Anticommutation bounds for the Kitaev–Ising model on an 8-site fragment of the square lattice

With Pauli matrices X, Y, Z on 8 sites, H is the sum of
ZᵢZⱼ + XᵢXⱼ on i–j = 2–3, 4–5, 7–8
ZᵢZⱼ + YᵢYⱼ on i–j = 1–2, 3–4, 6–7
2ZᵢZⱼ on i–j = 2–6, 3–7, 4–8
Bound its lowest eigenvalue E₀.

Bounds, including those on the stars' eigenvalues, are rounded outwards (lower ones down, upper ones up). Percentages come from the printed bounds.

The 15 terms alone give E₀ ≥ −12×1 − 3×2 = −18. If strings P anticommute in pairs, (Σ cP)² = Σ c². Split H into such groups, and add up their minima:
  X₂X₃ + Y₁Y₂ + 2Z₂Z₆ ≥ −√6
  X₄X₅ + Y₃Y₄ + 2Z₄Z₈ ≥ −√6
  X₇X₈ + Y₆Y₇ + 2Z₃Z₇ ≥ −√6
  the 6 terms left, one by one, ≥ −6
So E₀ ≥ −6×1 − 3×√6 ≥ −13.349.

Halving some terms between two groups does better:
  Z₂Z₃ + 0.5Y₁Y₂ ≥ −√1.25
  0.5X₂X₃ + Z₁Z₂ ≥ −√1.25
  0.5X₂X₃ + 0.5Y₁Y₂ + 2Z₂Z₆ ≥ −√4.5
  Z₄Z₅ + 0.5Y₃Y₄ ≥ −√1.25
  0.5X₄X₅ + Z₃Z₄ ≥ −√1.25
  0.5X₄X₅ + 0.5Y₃Y₄ + 2Z₄Z₈ ≥ −√4.5
  Z₇Z₈ + 0.5Y₆Y₇ ≥ −√1.25
  0.5X₇X₈ + Z₆Z₇ ≥ −√1.25
  0.5X₇X₈ + 0.5Y₆Y₇ + 2Z₃Z₇ ≥ −√4.5
So E₀ ≥ −6×√1.25 − 3×√4.5 ≥ −13.073.

Or split H into stars, each with half of each of one site's bonds. Their lowest eigenvalues are at least −1 for {1,5}, −2.159 for {2,3,4,7} and −1.619 for {6,8}, so E₀ ≥ −13.874.

From above, take a stabilizer state with Z₂Z₃ = Z₄Z₅ = Z₇Z₈ = Z₁Z₂ = Z₃Z₄ = Z₆Z₇ = Z₂Z₆ = −1. Then Z₃Z₇ = Z₂Z₃·Z₆Z₇·Z₂Z₆ = −1 and Z₄Z₈ = Z₂Z₃·Z₇Z₈·Z₃Z₄·Z₆Z₇·Z₂Z₆ = −1. The other 6 terms average 0, as each anticommutes with one of these (X₂X₃ with Z₁Z₂, X₄X₅ with Z₃Z₄, X₇X₈ with Z₆Z₇, Y₁Y₂ with Z₂Z₃, Y₃Y₄ with Z₂Z₃, Y₆Y₇ with Z₇Z₈). So E₀ ≤ −3×2 − 6×1 = −12.

Diagonalization certifies −12.69844 ≤ E₀ ≤ −12.69843. Relative to that upper bound, the groups are 2.9% off, the stars 9.3% and the stabilizer state 5.5%. A moment bound minimizes ⟨H⟩ requiring only ⟨O†O⟩ ≥ 0, for O in the span of 1 and:
  the 24 single Paulis (54 moments after symmetry): no gain over −18
  the 15 terms, knowing only which anticommute (Lovász): E₀ ≥ −12.958, 2.0% off
  the terms, with their true products (92 moments): E₀ ≥ −12.958, 2.0% off
  + all strings on a site or bond (290 moments): E₀ ≥ −12.803, 0.82% off
  + products of touching terms (485 moments, 0.2 s): E₀ ≥ −12.69903, 0.0047% off
  + products of any two terms (866 moments, 0.8 s): E₀ ≥ −12.69844, <0.001% off

Uncertified means of each type of term:
term | Lovász | last relaxation | a ground state
ZZ on 2–3, 4–5, 7–8 | −0.952 | −0.965 | −0.965
XX | −0.306 | −0.232 | −0.232
ZZ on 1–2, 3–4, 6–7 | −0.952 | −0.965 | −0.965
YY | −0.306 | −0.232 | −0.232
ZZ on 2–6, 3–7, 4–8 | −0.902 | −0.920 | −0.920